Delsarte–Yudin and Cohn–Woo three-point bounds for 85 particles on the sphere S¹² with the logarithmic repulsion −ln r

N = 85 classical particles lie on the unit sphere in ℝ¹³, and r is the chord between two. The energy E sums −ln r over all 3570 pairs, and E₀ is its minimum.

Bounds are rounded outwards (lower ones down, upper ones up). The percentages that pairs and triples leave or close come from the printed bounds.

With t = x·y = 1 − r²/2, a pair has f(t) = −½ ln(2 − 2t). The zonal polynomials of S¹² are P₁ = t, P₂ = (13t² − 1)/12, P₃ = (5t³ − t)/4, P₄ = (85t⁴ − 30t² + 1)/56, … By the addition theorem, each structure factor S_k = 1 + (2/85) Σ_pairs P_k(t) is a sum of squares. For h = Σ c_k P_k,
E = 3612.5 c₀ − 42.5 h(1) + Σ_pairs (f − h) + 42.5 Σ_(k≥1) c_k S_k,
so E₀ ≥ 3612.5 c₀ − 42.5 h(1) if h ≤ f and c₁, c₂, … ≥ 0.

Where should h touch f? The uniform moments are ⟨t^j⟩ = 0, 1/13, 0, 1/65, … If S₁ to S_m vanished, a particle's 84 partners would have Σ t^j = 85⟨t^j⟩ − 1 = −1, 72/13, −1, 4/13, … up to j = m. Rule m, the Gauss or Radau quadrature for these sums, puts w partners at each root t of a polynomial. As f's derivatives are nonnegative, its Hermite interpolant there is an h ≤ f. Each has c_k ≥ 0, and proves E₀ ≥ 42.5 Σ w f. The last column is the rule's own 1 + Σ w P_(m+1)(t), which no real configuration can make negative. All entries are calculated from the unrounded t and w.
m | polynomial | t (w) | f(t) | lower bound | S_(m+1)
1 | 84t + 1 | −0.012 (84) | −0.3525 | −1258.4 | −6.0
2 | (t + 1)(1079t − 59) | −1 (5.3), 0.055 (78.7) | −0.6931, −0.3185 | −1221.4 | −5.4
3 | 923t² + 156t − 59 | −0.351 (30.56), 0.182 (53.44) | −0.4970, −0.2461 | −1204.460 | 0.33
At m = 4 the rule needs w = −0.39 at t = −1. Rule 3 has S₅ = 1.6, S₆ = 1.3, S₇ = 0.70, S₈ = 0.89, S₉ = 1.1, and nothing negative up to k = 16, so by duality those degrees add nothing.

For an explicit h of degree 3, round the nodes to −0.35, −0.35, 0.2, 0.2 (doubled where h is tangent). Calculated unrounded and shown to 6 decimals, f's divided differences are
order 0: −0.496626, −0.496626, −0.235002, −0.235002
order 1: 0.37037, 0.47568, 0.625
order 2: 0.191472, 0.271491
order 3: 0.145488
h = −0.496626 + 0.37037(t + 0.35) + 0.191472(t + 0.35)² + 0.145488(t + 0.35)²(t − 0.2)
= −0.347105 + 0.501855t + 0.264216t² + 0.145488t³
= −0.326781 + 0.530953 P₁ + 0.243892 P₂ + 0.11639 P₃.
Here f − h = (t + 0.35)²(t − 0.2)² f⁽⁴⁾(ξ)/24 ≥ 0, h(1) = 0.564454 and E₀ ≥ −1204.49.

Could real particles follow rule 3? Call its shells A, B. The polynomials ℓ_a = Σ ℓ_ak P_k that are 1 on shell a and 0 on the others are 0.3415 − 1.8756 P₁, 0.6585 + 1.8756 P₁. Sums of their products would be uniform averages, so a pair in shell c, at t, would carry 85 Σ ℓ_ak ℓ_bk P_k(t)/n_k − ℓ_a(1)δ_bc − ℓ_b(1)δ_ac triangles with the other sides a and b, where n_k = 1, 13 counts harmonics. The table uses the unrounded t and ℓ.
ab on c | Gram determinant | count
AA on A | 0.544 | 4.905
AB on A | 0.765 | 24.656
BB on A | 0.787 | 28.783
AA on B | 0.765 | 14.101
AB on B | 0.787 | 16.461
BB on B | 0.913 | 35.978
The counts aren't all integers. About one particle, each of its B partners would see others at azimuthal cosines −0.397 (×16.461), 0.154 (×35.978), so (from the unrounded values) their structure factors on S¹¹ would start 0, 0, 0.13, 0.75, 1.58, 1.1.

For three distinct particles x, y, z let u = x·y, v = x·z, p = y·z − uv and q = (1 − u²)(1 − v²). The zonal polynomials of the azimuths about x become Q₀ = 1, Q₁ = p, Q₂ = (12p² − q)/11, Q₃ = (14p³ − 3pq)/11, Q₄ = (224p⁴ − 84p²q + 3q²)/143, Q₅ = (288p⁵ − 160p³q + 15pq²)/143, … Averaged over triples, M_k[i, j] = 83⟨u^i v^j Q_k⟩ + ⟨u^(i+j) (1 − u²)^k⟩ is positive semidefinite, by the same addition theorem, and the Gram determinant requires q ≥ p². A semidefinite program adds this up to total degree D, and interval arithmetic verifies its bound.
D | moments | nearest shells t (w) with w > 0.06, uncertified | lower bound | seconds
6 | 22 | −0.35 (30.6), 0.18 (53.4) | no gain | 0.08
8 | 40 | −0.35 (30.6), 0.18 (53.4) | no gain | 0.3
10 | 66 | −0.35 (30.6), 0.18 (53.4) | no gain | 0.5
12 | 101 | −0.35 (30.6), 0.18 (53.4) | no gain | 1.2

The best of 453 numerical descents has, numerically, 85 inequivalent sites, with t from −0.532 to 0.340. Its verified energy gives −1204.460 ≤ E₀ ≤ −1203.795. Random positions average −1159.80, so the correlation energy (the amount that the upper bound saves) is 44.00. Pairs alone leave 1.5% of the correlation energy. Triples close 0% of that at D = 6, 0% at D = 8, 0% at D = 10 and 0% at D = 12, leaving 1.5%.